Strictly correlated electrons in As⁺ 1s¹ (2s,2p)⁸ (3s,3p)⁸ 3d¹⁰ (4s,4p)⁵

In the continuum and atomic units, As⁺ is given a spherical model density ρ by Slater's rules, with ζ rounded to two decimals. Each shell's radial distribution is ∝ r²ⁿ exp(−2ζr): 1s¹ has n = 1, ζ = 33; (2s,2p)⁸ has n = 2, ζ = (33 − 7·0.35 − 0.85)/2 → 14.85; (3s,3p)⁸ has n = 3, ζ = (33 − 7·0.35 − 8·0.85 − 1)/3 → 7.58; 3d¹⁰ has n = 3, ζ = (33 − 9·0.35 − 17)/3 → 4.28; (4s,4p)⁵ has n = 3.7, ζ = (33 − 4·0.35 − 18·0.85 − 9)/3.7 → 1.97. Pairs at distance d repel with w = 1/d. V is the least mean repulsion of any plan, a joint distribution of the 32 positions with density ρ.

Bounds on V are rounded outwards (lower ones down, upper ones up), and percentages come from the printed numbers unless stated otherwise. Lieb and Oxford's integral is replaced by an upper bound, and each ⟨1/r⟩_k is rounded up.

Per electron, the shells have
shell | ⟨1/r⟩ | ⟨r⟩ | ⟨r²⟩ | mean 1/d with itself and later shells
1s | 33.0 | 0.0455 | 0.00275 | 20.62, 7.261, 2.526, 1.427, 0.5324
2sp | 7.42 | 0.168 | 0.0340 | 5.395, 2.479, 1.424, 0.5324
3sp | 2.53 | 0.462 | 0.244 | 1.957, 1.336, 0.5320
3d | 1.43 | 0.818 | 0.764 | 1.105, 0.5258
4sp | 0.532 | 2.13 | 5.09 | 0.4239
The Hartree energy is U = ½∬ρρ/d ≈ 0.5·20.62 + 8·7.261 + 8·2.526 + 10·1.427 + 5·0.5324 + 32·5.395 + 64·2.479 + 80·1.424 + 40·0.5324 + 32·1.957 + 80·1.336 + 40·0.5320 + 50·1.105 + 50·0.5258 + 12.5·0.4239 ≈ 850. The unrounded terms give 849.634, which is used below.

Lieb and Oxford's inequality gives V ≥ U − 1.68∫ρ^(4/3) ≥ U − 1.68·88.9 ≥ 700.

A simple plan puts electron k in the k-th concentric shell of unit charge, in a random direction. By Newton's theorem it sees the inner ones as central charges, so V ≤ Σ(k − 1)⟨1/r⟩_k ≤ 1·13.5 + 2·9.85 + 3·8.08 + 4·6.92 + 5·6.04 + 6·5.31 + 7·4.67 + 8·4.10 + 9·3.60 + 10·3.18 + 11·2.84 + 12·2.57 + 13·2.35 + 14·2.16 + 15·2.00 + 16·1.86 + 17·1.73 + 18·1.61 + 19·1.50 + 20·1.40 + 21·1.30 + 22·1.21 + 23·1.11 + 24·1.02 + 25·0.913 + 26·0.807 + 27·0.692 + 28·0.581 + 29·0.488 + 30·0.409 + 31·0.314 ≤ 794.

Upper bounds. The mean number N(r) within r is 1, 2, … at r = 0.0586, 0.0899, 0.114, 0.135, 0.155, 0.177, 0.201, 0.229, 0.261, 0.296, 0.334, 0.372, 0.409, 0.445, 0.482, 0.520, 0.559, 0.600, 0.644, 0.691, 0.743, 0.801, 0.867, 0.944, 1.04, 1.16, 1.33, 1.58, 1.88, 2.24, 2.71. Cut ρ into 3200 thin shells of equal weight, deal them into 100 equally likely configurations, optimize each one's angles and rotate it at random. Placing electrons at N(r) = t, 1 + t, 2 + t, … for 0 < t < 1 gives V ≤ 726.76, the zigzag t, 2 − t, 2 + t, 4 − t, 4 + t, … gives 725.77, and annealing the deal gives 725.49 (38 s).

Lower bounds. Suppose w ≥ g = u(r) + u(r′) + Σ_{l≤L} K_l(r, r′) P_l(cos θ) at all radii and mutual angles θ, where each kernel K_l is positive semidefinite. Summed over all pairs and self-pairs, its term is a sum of squared multipole moments, which average at least those of ρ (zero for l > 0). So V ≥ 31∫ρu + ½∬ρρK₀ − ½Σ∫ρK_l(r, r). A semidefinite program finds g in 22 radial splines, and interval arithmetic checks it everywhere, lowering it slightly where needed. Gaps to the best plan are relative to U − V ≈ 124:
L | unknowns | V ≥ | gap | time | g at r = r′ = 0.52
0 | 253 | 555.25 | 137% | 11 s | 0.96
1 | 506 | 691.12 | 28% | 25 s | 1.36 + 0.60 cos θ
2 | 759 | 714.75 | 8.7% | 31 s | 1.48 + 0.79 cos θ + 0.27 P₂
3 | 1012 | 723.21 | 1.8% | 29 s | 1.57 + 0.95 cos θ + 0.45 P₂ + 0.16 P₃
4 | 1265 | 724.59 | 0.73% | 34 s | 1.60 + 1.01 cos θ + 0.54 P₂ + 0.23 P₃ + 0.06 P₄
6 | 1771 | 724.76 | 0.59% | 52 s | 1.61 + 1.04 cos θ + 0.58 P₂ + 0.27 P₃ + 0.09 P₄ + 0.02 P₅
8 | 2277 | 724.81 | 0.55% | 71 s | 1.62 + 1.04 cos θ + 0.59 P₂ + 0.27 P₃ + 0.10 P₄ + 0.02 P₅
Terms of g under 0.005 in size are left out.

So 724.81 ≤ V ≤ 725.49, and rounding outwards, −124.83 ≤ V − U ≤ −124.14. What follows is uncertified. In the best plan, multipole fluctuations account for 3% of the unrounded gap (l = 1), 4% (l = 2), 5% (l = 3), 4% (l = 4), 4% (l = 5), 3% (l = 6) and 2% (l = 7). The rest is any other l, w − g on the plan's pairs, and discretization. The point-charge-plus-continuum model of V − U, −1.451∫ρ^(4/3) + 0.005317∫|∇ρ|²/ρ^(4/3) ≈ −128.84 + 4.52 = −124.32, lies inside that bracket.

The bound's derivative approximates the Kantorovich potential v = δV/δρ; a trap −v would balance the repulsion. The last three columns are averages over the best plan, for an electron at r and for the count within r:
r | N(r) | ρ | v − v(3.6) | r² × outward force | distance to nearest neighbour | count's variance
0.023 | 0.20 | 2671 | 90.4 | 0.04 | 0.11 | 0.2
0.042 | 0.60 | 1026 | 88.3 | 0.23 | 0.10 | 0.2
0.14 | 4.26 | 197 | 71.6 | 3.25 | 0.14 | 0.6
0.21 | 7.34 | 67 | 61.2 | 5.83 | 0.18 | 0.4
0.33 | 10.89 | 19 | 48.3 | 9.54 | 0.27 | 0.2
0.46 | 14.40 | 10 | 38.8 | 12.99 | 0.35 | 0.3
0.59 | 17.76 | 5.5 | 31.9 | 15.95 | 0.43 | 1.1
0.75 | 21.13 | 2.6 | 25.6 | 18.83 | 0.53 | 0.7
0.99 | 24.51 | 0.86 | 19.0 | 22.12 | 0.66 | 0.7
1.6 | 28.08 | 0.11 | 9.76 | 26.15 | 1.2 | 0.4
3 | 31.39 | 0.0097 | 1.66 | 29.26 | 2.3 | 0.2
3.6 | 31.81 | 0.0024 | 0 | 29.84 | 2.8 | 0.2

How closely the rounded series for g follow w at r = r′ = 0.52 (rounded and not yet lowered, they can slightly exceed it):
θ | w | L = 1 | L = 2 | L = 4 | L = 8
15° | 7.37 | 1.94 | 2.49 | 3.29 | 3.45
30° | 3.72 | 1.88 | 2.33 | 2.89 | 2.97
45° | 2.51 | 1.78 | 2.11 | 2.38 | 2.41
60° | 1.92 | 1.66 | 1.84 | 1.92 | 1.92
75° | 1.58 | 1.52 | 1.58 | 1.57 | 1.58
90° | 1.36 | 1.36 | 1.35 | 1.35 | 1.36
105° | 1.21 | 1.20 | 1.17 | 1.21 | 1.22
120° | 1.11 | 1.06 | 1.05 | 1.11 | 1.11
150° | 1.00 | 0.84 | 0.96 | 0.99 | 1.01
180° | 0.96 | 0.76 | 0.96 | 0.96 | 0.98

Each program's dual is a relaxed pair distribution. In any plan 32 + 2⟨Σ_{i<j} P_l(cos θ)⟩ is a mean square, but these distributions need to keep it nonnegative only for l ≤ L:
l | L = 1 | L = 2 | L = 4 | L = 8 | plan
1 | 0.2 | 0.3 | 0.2 | 0.2 | 0.4
2 | −448 | 1.2 | 1.6 | 1.4 | 1.4
3 | 76 | −443 | 1.3 | 1.6 | 2.4
4 | 378 | 330 | 11 | 11 | 11
5 | −20 | 8 | −87 | 28 | 22
6 | −235 | 318 | 177 | 118 | 125